Relaxation of a shock in a biased exclusion process with up to 3 particles a site

A particle hops from a site with a to a neighbour with b at rate u(a)v(b) times 4/5 to the right and 1/5 to the left, where u(1…3) = 2, 1, 2 and v(0…2) = 3, 2, 2. Detailed balance makes minus the generator similar to a symmetric H = Σhᵢ on the infinite chain. Bound Δ, the infimum of its positive spectrum over finite changes to the empty chain, the full chain and the kink that is empty on the left and full on the right.

All bounds are rounded outwards (lower ones down, upper ones up). The percentage width comes from the printed bounds, as does the percentage after “more than”, which is rounded up.

By occupations, minus the generator has these nonzero blocks on one bond:
01 10: [[6,−6], [−24,24]]/5, eigenvalues 0, 6
02 11 20: [[3,−3,0], [−16,20,−4], [0,−12,12]]/5, characteristic polynomial x(5x² − 35x + 48), eigenvalues 0, (35 − √265)/10, (35 + √265)/10
03 12 21 30: [[6,−6,0,0], [−16,18,−2,0], [0,−8,12,−4], [0,0,−24,24]]/5, characteristic polynomial x(x − 6)(25x² − 150x + 152), eigenvalues 0, (15 − √73)/5, (15 + √73)/5, 6
13 22 31: [[4,−4,0], [−8,10,−2], [0,−16,16]]/5, eigenvalues 0, 2, 4
23 32: [[4,−4], [−16,16]]/5, eigenvalues 0, 4
The largest eigenvalue of any block is at most 6. The slowest blocks on two bonds are
002 011 020 101 110 200: [[3,−3,0,0,0,0], [−16,26,−4,−6,0,0], [0,−12,15,0,−3,0], [0,−24,0,30,−6,0], [0,0,−16,−24,44,−4], [0,0,0,0,−12,12]]/5, eigenvalues 0, 1.56, 2.35, 4.10, 7.07, …
3 particles: eigenvalues 0, 1.21, 2.02, 3.44, 4.32, …
4 particles: eigenvalues 0, 1.52, 2.23, 2.79, 3.58, …
5 particles: eigenvalues 0, 1.42, 2.20, 3.12, 3.91, …
6 particles: eigenvalues 0, 1.10, 2.32, 3.00, 3.91, …
133 223 232 313 322 331: [[4,−4,0,0,0,0], [−8,14,−4,−2,0,0], [0,−16,20,0,−4,0], [0,−16,0,20,−4,0], [0,0,−16,−8,26,−2], [0,0,0,0,−16,16]]/5, characteristic polynomial x(5x − 14)(x − 4)(5x − 36)(25x² − 150x + 168), eigenvalues 0, (15 − √57)/5, 14/5, 4, (15 + √57)/5, …
233 323 332: [[4,−4,0], [−16,20,−4], [0,−16,16]]/5, eigenvalues 0, 12/5, 28/5

Upper bounds. A lone particle or hole has the band w(1 − (4/5)cos k), with w = 6 or 4, so Δ ≤ 4/5. A kink's sector has exactly one zero mode, so by min–max the second level of any truncation is at least Δ. The configurations …0033…, …001233…, …0010233…, …002133…, …0013233… give [[6,−6,0,0,0], [−16,28,−6,−2,−4], [0,−24,37,0,0], [0,−8,0,19,0], [0,−16,0,0,30]]/5, whose lowest level is about 0.227 and whose second is at most 3.39. A droplet, a few particles in the empty chain or holes in the full one, has no zero mode, so its first level counts. It is taken up to translation, at k = 0. Keeping more and more configurations:
sector of | configurations kept | Δ ≤ | seconds, including any abandoned larger truncations
…0033… | 5, 22, 198 | 3.39, 1.49, 0.886 | 0.5
…00133… | 7, 27, 232 | 2.54, 1.63, 1.03 | 0.4
…00233… | 7, 27, 232 | 3.22, 1.86, 1.07 | 0.4
…00200… | 3, 5, 9, 15, 31 | 1.73, 1.58, 1.55, 1.55, 1.55 | 0.03
…00300… | 6, 15, 45, 120, 496 | 2.73, 2.31, 2.21, 2.21, 2.21 | 0.9
…003100… | 10, 31, 122, 441 | 3.40, 2.68, 2.53, 2.52 | 1
…33133… | 3, 5, 9, 15, 31 | 1.90, 1.56, 1.46, 1.45, 1.45 | 0.05
…33033… | 6, 15, 45, 120, 496 | 2.56, 2.10, 1.95, 1.94, 1.94 | 0.6
…330233… | 10, 31, 122, 441 | 3.37, 2.63, 2.40, 2.36 | 0.8

Lower bounds. Let εₘ be the least nonzero level of m consecutive terms with open ends. Terms more than 1 apart commute, so their products are ≥ 0, and ‖h‖ ≤ 6. Squaring the block and adding its translates, as Knabe did, then gives Δ ≥ (mεₘ − 6)/(m − 1), which no length below makes positive. Gosset and Mozgunov's weights j(m + 1 − j) on the terms give (35/32)(ε₅ − 6/7) at m = 5. More flexibly, a semidefinite program makes Σᵢⱼhᵢhⱼ/(m − |i − j|) − γΣhᵢ/m + Y⊗1 − 1⊗Y ≥ 0 on the block, where Y acts on the excited states of m − 1 terms, within each class of strings that they connect. Over all translates Y cancels and only distant products are missing, so H² ≥ γH and Δ ≥ γ.
m | largest matrix | εₘ ≥ | particles in it | Gosset–Mozgunov | unknowns in Y | γ | seconds
2 | 12 | 1.101 | 6 | none | 14 | 0.668 | 0.03
3 | 44 | 0.9773 | 9 | none | 258 | 0.747 | 0.1
4 | 155 | 0.9090 | 12 | none | 3918 | 0.761 | 14
5 | 580 | 0.8701 | 15 | 0.0141 | – | not run | 1

What mattered at m = 3. Each version of that inequality is limited by a worst block state (uncertified), whose products at distance 0, 1, … add up to about the best γ, in units of its energy. With Y = 0 it has 43, 42, 15% of its energy on successive terms, whereas Y forces equal shares.
version | % of its energy in the leading parts of h, by particles n on the bond | products by distance | γ
Y = 0 | n = 5: 41, n = 3: 35, n = 4: 24 | 2.829, −2.638, 0.003 | 0.194
no products beyond distance 1 | n = 5: 43, n = 3: 31, n = 4: 12, n = 1: 8, the rest: 6 | 3.268, −2.555 | 0.713
full | n = 5: 50, n = 3: 26, n = 4: 12, n = 1: 6, the rest: 6 | 3.320, −2.585, 0.012 | 0.747

So 0.761 ≤ Δ ≤ 4/5, a width of 4.9% of the upper bound. No kink or droplet has a positive level more than 4.9% below the lower of the lone particle's and hole's bands.